A moment bootstrap for the Kondo lattice model on the fluorite net at n = 1/2

Spin-½ electrons move on an infinite three-dimensional lattice with sites A, B and C in each cell. Each site i also has a localized spin ½, labelled i′. Each cell's bonds, with the far end's cell offset in brackets, are A–B, A–C, A–C(1,0,0), B–A(1,0,0), A–C(0,1,0), B–A(0,1,0), A–C(0,0,1), B–A(0,0,1). Coordination numbers are 8 for A, and 4 for B and C.

  H = −Σ_bonds t T_ij + Σ_sites J_K S_i·S_i′,

with T_ij = Σ_σ (c†_iσ c_jσ + h.c.), n_i = n_i↑ + n_i↓ and S_i the spin at i. Here t = 1 and J_K = 2. There are n = 1/2 electrons per site, or 3/2 per cell, and e is the ground-state energy per site. Which families of operators raise the lower bound on e most?

Bounds on e are rounded outwards (lower ones down, upper ones up). Gaps and percentages come from the rounded bounds.

For any operators O_a, the matrix ⟨O_a† O_b⟩ is positive semidefinite. The expectation values (moments) of a ground state averaged over the symmetries of H obey this. So the least energy of all symmetric moments that do, and that have the given density, is a lower bound, which a sum of squares certifies. Sites are named by position, so B100 is site B of cell (1,0,0). The equations of motion
  [c↑(A111), H] = −[c↑(B011) + c↑(B101) + c↑(B110) + c↑(B111) + c↑(C111) + c↑(C112) + c↑(C121) + c↑(C211)] + (S(A111′)·σ c(A111))↑,
  [c↑(B000), H] = −[c↑(A000) + c↑(A001) + c↑(A010) + c↑(A100)] + (S(B000′)·σ c(B000))↑
suggest which O to try, with σ the Pauli matrices.

Positive density matrices on single bonds, kept throughout, give e ≥ −3.2706. At that optimum the amplitudes g = ⟨c†_i↑ c_j↑⟩ around the unprimed orbital of site A have Σg² = 8 × 0.2599² ≈ 0.540, above Pauli's limit ⟨n↑⟩(1 − ⟨n↑⟩) = 0.324 × 0.676 ≈ 0.219. Operators are taken from windows: those of radius 0 to 2, counted in bonds, around the site A000 hold 1, 9 and 21 sites. Taking as O every c_i and c†_i in the largest window gives −2.4162. That optimum has Σg² = 8 × 0.158² ≈ 0.200. The orbital is empty, spin up, spin down or doubly occupied with probabilities 0.2748, 0.36125, 0.36125 and 0.0027, for which Cauchy–Schwarz allows 0.36125(√0.2748 + √0.0027)² ≈ 0.120, so no state has these moments. Adding b_iσ = (2n_i,−σ − 1)c_iσ and S_i′ c_i gives −1.8314. With windows of radius 0, 1 and 2 this bound is −3.2706, −2.1092 and −1.8314.

Upper bounds come from trial states. Uncorrelated sites, filled at random so as to minimize just the on-site terms, have energy −0.75. A Fermi sea among frozen local spins (hardly any net spin) gives e ≤ −1.5609. Separate rods holding 9/16 of the bonds, in matrix-product states of bond dimension 50, give e ≤ −1.3611. A gap is the distance from a lower bound to −1.5609, relative to the energy −0.75 + 1.5609 = 0.8109 gained over the uncorrelated sites.

Each round now tries every remaining family and keeps the best. One-site operators fill the window of radius 2, and the others that of radius 1, which has 8 bonds. Here a pair i, j is a bond; a triple i, j, k is any three connected sites; l is two bonds from i; ñ_i = n_i − 1. Adjoints and all spin components are included, and an index may be primed. A ground state also has ⟨[H, O]⟩ = 0, which is tried for number-conserving O of low degree whose equation needs no new moments. Each entry is the rise of the rounded lower bound, in percent of the distance 0.2705 from −1.8314 to the upper bound, and 0 stands for anything under 0.05.
family | new moments at first | round 1 | round 2
{n_i, n_i², S_i S_i′, S_i, c†_i c_j} | 152 | 0 | 0
{c_i c_i, c_i c_j} | 21 | 0 | 0
ñ_i c_j | 48 | 0 | 0
S_i c_j | 138 | 1.9 | kept
c†_i c_j c_j | 48 | 0 | 0
S_i S_j | 39 | 0 | 0
{c†_i b_j, b†_i b_j} | 33 | 0 | 0
S_i b_j | 138 | 0 | 0.1
ñ_i b_j | 48 | 0 | 0
c†_i c_j c_k | 474 | 0 | 0
c_i c_l | 38 | 0 | 0
S_i c_l | 376 | 0 | 0
⟨[H, O]⟩ = 0 | 0 | 0 | 0.1

In the ladder each row adds to those above it. The last columns are some uncertified means at one optimum. Sums and limits use their unrounded values.
added | moments | largest matrix | seconds for this solve alone | lower bound | gap | S_i·S_i′ on A | S_i·S_i′ on B and C | T_ij | Σg² | its Cauchy–Schwarz limit
bonds only | 55 | 10 | <0.1 | −3.2706 | 211% | −0.271 | −0.238 | 1.040 | 0.540 | 0.184
c_i | 64 | 21 | <0.1 | −2.4162 | 105% | −0.530 | −0.282 | 0.632 | 0.200 | 0.120
{b_i, S_i′ c_i} | 124 | 63 | 0.2 | −1.8314 | 33% | −0.198 | −0.152 | 0.561 | 0.157 | 0.223
S_i c_j | 262 | 95 | 0.9 | −1.8263 | 33% | −0.173 | −0.155 | 0.564 | 0.159 | 0.226
⟨[H, O]⟩ = 0 | 262 | 95 | 1 | −1.8260 | 33% | −0.173 | −0.157 | 0.563 | 0.158 | 0.224

From the bound −1.8260 after round 2, leaving out {b_i, S_i′ c_i} costs 0.4581; c_i costs 0.3997; S_i c_j costs 0.0054; ⟨[H, O]⟩ = 0 costs 0.0003.

The gap 0.2651 of the best bound splits among the terms of H by the difference of their uncertified means:
term | coefficient per site | mean in the bound | in the best trial state | part of the gap
S_i·S_i′ on A | 2/3 | −0.173 | −0.043 | 0.087
S_i·S_i′ on B and C | 4/3 | −0.157 | −0.032 | 0.167
T_ij | −8/3 | 0.563 | 0.559 | 0.011

Result: −1.8260 ≤ e ≤ −1.5609, a gap of 33%.